Saturation field of competing exchange on the bilayer breathing kagome lattice, J = (−1, 0.4, 1)

Spins 1/2 sit on the infinite bilayer breathing kagome lattice. Its 2D cell has six sites (A1 to A6), and A2(1,−1) is A2 shifted by (1,−1) cells. Each cell's 15 bonds form three symmetry classes:
class 1, J₁ = −1: A1–A2, A1–A3, A2–A3, A4–A5, A4–A6, A5–A6 (in a layer, making triangles)
class 2, J₂ = 0.4: A1–A2(1,−1), A1–A3(0,−1), A2–A3(−1,0), A4–A5(0,−1), A4–A6(1,−1), A5–A6(1,0) (in a layer, making triangles)
class 3, J₃ = 1: A1–A4, A2–A6, A3–A5 (rungs, making dimers)
H = Σ J Sᵢ·Sⱼ − h Σ Sᶻᵢ counts each bond once, with ħ = 1. Bound h*, the least h at which the fully polarized state is a ground state.

Bounds are rounded outwards (lower ones down, upper ones up), and a tiny safety margin can shift even round values. Gaps come from the printed bounds.

Let p₁, p₂, p₃ average the singlet projector Π = 1/4 − S·S by class, and n average ν = 1/2 − Sᶻ. A cell's energy exceeds the polarized state's by 6p₁ − 2.4 p₂ − 3p₃ + 6hn. Since 0 ≤ Πᵢⱼ ≤ νᵢ + νⱼ, and the antiferromagnetic couplings sum to 1.8 at A1, h* ≤ 1.8.

Give a magnon, or one flipped spin, the amplitudes u = −5, −4, −4, 5, 4, 4 on A1, A2, A3, A4, A5, A6, changing sign with each step along the second axis. A bond's Π is then (Δu)²/2, and by class Σ(Δu)² is 4 × 1² = 4, 4 × 9² = 324 and 2 × 8² + 10² = 228. So h* ≥ (−4 + 0.4 × 324 + 228)/(2 × 114) = 442/285 > 1.550.

This optimized state lies below the polarized one for h under its entry, by interval arithmetic.
state | h* ≥
one magnon, with Bloch phases (120°, −120°) per cell | 1.599
A search for compact bound states of two, three or four magnons found none that beats one magnon.

Spread the coefficients of 6p₁ − 2.4 p₂ − 3p₃ + 6hn over a cluster to make an operator W, perhaps with added terms whose weights cancel over equivalent places. If W ≥ 0, then summing its symmetry copies shows that no state lies below the polarized one, so h* ≤ h. Here is one of 12 clusters tried with tuned weights, the best trade-off of bound and simplicity in its size range:
I, a class-1 bond with six of its seven neighbours: A1, A2, A3(−1,0), A3(0,−1), A1(−1,1), A2(1,−1), A4, A6
The table has the best h at which a search by Newton's method certified each, to 0.001, with the number of free weights in brackets.
cluster | sites | equal weights | tuned weights | added pair terms | added three-site terms | gap relative to 1.599 | seconds
I | 8 | 2.346 | 1.601 (6) | 1.601 (14) | 1.601 (25) | 0.13% | 0.7

At h = 1.61, number the sites of I from 1 to 8 and share out these weights evenly:
Π, class 1, total 6: 3 over 1–2; 3 over 7–8
Π, class 2, total −2.4: −0.8 over 1–4, 2–3; −0.8 over 1–6, 2–5; −0.8 over 3–5, 4–6
Π, class 3, total −3: −3 over 1–7, 2–8
ν, total 9.66: 4.22 over 1, 2; 1.21 over 3, 4; 1.21 over 5, 6; 3.02 over 7, 8
With 1 to 6 flipped spins, W's lowest levels are 0.0050, 0.010, 0.26, 0.95, 1.8, 2.6, and no other sector of flipped spins goes below the least of them. Interval Cholesky factorization proves W ≥ 0.0049 outside the polarized state, where it vanishes, so h* ≤ 1.61. The table's 1.601 comes from a separate certificate at that h, with the weights tuned to seven decimals.

The best upper bound is the table's entry for I with tuned weights, whose certificate isn't printed. So 1.599 ≤ h* ≤ 1.601. The two sides are only 0.002 apart.